Whole electrons as constraints: H₃SiPH⁻ as the Si–P bond stretches, (6e, 6o)

The model geometry is Cs, with these bond lengths in Å: Si–P 2.18; Si–H1 1.51; Si–H2, Si–H3 1.53; P–H4 1.44. Angles: H1–Si–P 110°, H2–Si–P 121°, H4–P–Si 92°. Dihedrals: H2–Si–P–H4 −62°, H1–Si–P–H4 180°. From there Si–P is set to r = 2.18, 4.4, 5.4 and 7 Å, the pieces moving rigidly. At each point H is the Coulomb Hamiltonian of 6 electrons in the 6 active orbitals of a ¹A′ CASSCF/cc-pVDZ solution, with 14 inner orbitals (10 a′, 4 a″) kept full. This finite model is defined by its integrals in double precision, and its lower bounds say nothing about the continuum.

The active orbitals are rotated to diagonalize their Löwdin population on one side of the bond, A (Si, H1, H2 and H3), assigned to A if that exceeds ½, and made natural within each side. At 7 Å, A has orbitals 1, 2 and 3 of these (Cs labels):
1 (a′): σ(Si–H1); H1 1s 54%, Si 3p 32%
2 (a′): on Si; Si 3p 73%, Si 3s 21%
3 (a′): σ*(Si–H1); H1 1s 42%, Si 3p 42%
4 (a′): σ(P–H4); H4 1s 51%, P 3p 47%
5 (a′): P 3p
6 (a′): σ*(P–H4); P 3p 45%, H4 1s 44%

E(r) is H's lowest singlet eigenvalue, in millihartree (mEh) from −632.025 hartree, and the stretching energy is E(7 Å) − E(2.18 Å). Do the density-matrix lower bounds share out fractions of an electron, and what does it buy to forbid that?

Energy bounds are rounded outwards (lower ones down, upper ones up). The gaps and percentages that follow come from the printed numbers, and are rounded up where marked ≤.

⟨H⟩ is linear in the one- and two-electron density matrices (the moments), so its minimum under conditions that every state obeys is a lower bound, here certified in interval arithmetic. The minimizing moments are called the optimum. With annihilators a, occupations n = a†a and their total N, ⟨B†B⟩ ≥ 0 for any linear combination B of monomials aa (D), a†a† (Q) or a†a (G). For aaa (T1) or a†aa (T2), the three-electron terms cancel in ⟨B†B + BB†⟩ ≥ 0. The moments are spin-invariant, and obey the sum rules ⟨X(N − 6)⟩ = ⟨XS_z⟩ = 0 for X = 1 or a†a.

A count K, meaning a sum of occupations with integer coefficients, has integer eigenvalues, so ⟨(K − j)(K − j − 1)⟩ ≥ 0 for every whole j. This cut is linear in the moments. It says that if ⟨K⟩ has the fractional part f, then K's variance is at least f(1 − f), where G only asks for 0.

Full CI gives a numerically exact trial state Ψ, and a stretching energy of 129.283 mEh. Each lower bound below is followed by its gap to the trial energy, as a share of that. N_A counts the active electrons on A, and is listed by its mean and variance (rounded and uncertified). A ! marks a variance that no state could have.
r | E ≤ | N_A in Ψ | E ≥ by DQG | its N_A | E ≥ by DQG+T1+T2 | its N_A
2.18 Å | −0.392 | 2.016, 0.018 | −2.83 (1.9%) | 2.017, 0.019 | −0.405 (0.010%) | 2.016, 0.018
4.4 Å | 112.598 | 3.171, 0.147 | 109.68 (2.3%) | 3.199, 0.143 ! | 112.587 (0.0085%) | 3.171, 0.147
5.4 Å | 125.542 | 3.024, 0.024 | 123.806 (1.3%) | 3.051, 0.034 ! | 125.538 (0.0031%) | 3.024, 0.024
7 Å | 128.891 | 3.000, 0.000 | 127.712 (0.91%) | 3.029, 0.009 ! | 128.889 (≤ 0.0016%) | 3.000, 0.000
So at 7 Å, DQG shares the charge between the sides as no state or mixture of states could. (A's number of orbitals is 3 at 7 Å but 2 at 2.18 Å, which shifts N_A between rows by itself.)

At 7 Å, Ψ has the leading weights |210210⟩ 0.977, |210012⟩ 0.011, |012210⟩ 0.0088, |021210⟩ 0.0016 (digits are occupations), and the mean occupations 1.98, 1.00, 0.02, 1.98, 1.00, 0.02. The DQG optimum has 1.98, 1.03, 0.02, 1.97, 0.97, 0.03. A search over coefficients 0 and ±1 now adds, at first one at a time, cuts that are violated by over 0.001 (n with no arrow counts both spins). Each line describes the optimum under the cuts above it, only the first few are shown, and a sum marked ≈ was taken before rounding. From DQG, each line's cut is the best of up to six tried, except an opening one for N_A.

From DQG, where E ≥ 127.712:
K = N_A = n₁ + n₂ + n₃ has the mean 3.029 and the variance 0.009, below 0.029×0.971 = 0.028 (in Ψ, 3.000 and 0.000). Imposing ⟨(K − 3)(K − 4)⟩ ≥ 0 gives E ≥ 128.387, with 57% of the gap closed.
K = n₁↑ + n₂ + n₃ − n₅ has the mean 1.0144 and the variance 0.0054, below 0.0144×0.9856 = 0.0142 (in Ψ, 1.0110 and 0.0113). Imposing ⟨(K − 1)(K − 2)⟩ ≥ 0 gives E ≥ 128.433, with 61% of the gap closed so far.
K = n₂↑ + n₄↑ + n₆↑ − n₄↓ − n₆↓ has the mean 0.5013 and the variance 0.2438, below 0.5013×0.4987 = 0.2500 (in Ψ, 0.5006 and 0.2513). Imposing ⟨K(K − 1)⟩ ≥ 0 gives E ≥ 128.501, with 67% of the gap closed so far.
K = n₁↑ + n₄↓ + n₅↓ + n₆↑ − n₁↓ − n₄↑ − n₆↓ has the mean 0.4994 and the variance 0.2422, below 0.4994×0.5006 = 0.2500 (in Ψ, 0.4999 and 0.2523). Imposing ⟨K(K − 1)⟩ ≥ 0 gives E ≥ 128.511, with 68% of the gap closed so far.
K = n₁↓ + n₂ + n₃ has the mean 2.0123 and the variance 0.0102, below 0.0123×0.9877 = 0.0121 (in Ψ, 2.0109 and 0.0108). Imposing ⟨(K − 2)(K − 3)⟩ ≥ 0 gives E ≥ 128.540, with 70% of the gap closed so far.

At 4.4 Å, the orbitals are 1 [σ(Si–H1), a′], 2 [on Si, a′], 3 [σ*(Si–H1), a′], 4 [σ(P–H4), a′], 5 [P 3p, a′] and 6 [σ*(P–H4), a′], with the first 3 on A. Ψ has the leading weights |210210⟩ 0.804, |220200⟩ 0.170, |210012⟩ 0.0095, |012210⟩ 0.0072, and the mean occupations 1.98, 1.17, 0.02, 1.98, 0.83, 0.02. The DQG optimum has 1.98, 1.20, 0.02, 1.97, 0.80, 0.03.

From DQG, where E ≥ 109.68:
K = N_A = n₁ + n₂ + n₃ has the mean 3.199 and the variance 0.143, below 0.199×0.801 = 0.159 (in Ψ, 3.171 and 0.147). Imposing ⟨(K − 3)(K − 4)⟩ ≥ 0 gives E ≥ 110.26, with 20% of the gap closed.
K = n₁ + n₂↑ + n₃ has the mean 2.5894 and the variance 0.2379, below 0.5894×0.4106 = 0.2420 (in Ψ, 2.5854 and 0.2430). Imposing ⟨(K − 2)(K − 3)⟩ ≥ 0 gives E ≥ 110.911, with 42% of the gap closed so far.
K = n₄ + n₅↑ + n₆ has the mean 2.4109 and the variance 0.2404, below 0.4109×0.5891 = 0.2421 (in Ψ, 2.4142 and 0.2429). Imposing ⟨(K − 2)(K − 3)⟩ ≥ 0 gives E ≥ 111.039, with 47% of the gap closed so far.

The lower bounds after up to 21 such cuts each (at most 12 a round), with the share of each gap that the cut for N_A alone closes, and that all of them close (– if the search found none violated by over 0.001, or there was no gap):
r | DQG and cuts | N_A alone | all cuts | DQG+T1+T2 and cuts | N_A alone | all cuts
2.18 Å | −2.83 (1.9%) | – | – | −0.405 (0.010%) | – | –
4.4 Å | 111.046 (1.2%) | 20% (E ≥ 110.26) | 47% | 112.587 (0.0085%) | – | –
5.4 Å | 124.643 (0.70%) | 39% (E ≥ 124.479) | 48% | 125.538 (0.0031%) | – | –
7 Å | 128.549 (0.26%) | 57% (E ≥ 128.387) | 71% | 128.889 (≤ 0.0016%) | – | –

At 7 Å, DQG with cuts (5.9 s, the whole search included) is still looser than DQG+T1+T2 without (1.8 s). In this orbital space the stretching energy is at least 127.712 − (−0.392) = 128.104 mEh by DQG, and at least 128.889 − (−0.392) = 129.281 by DQG+T1+T2.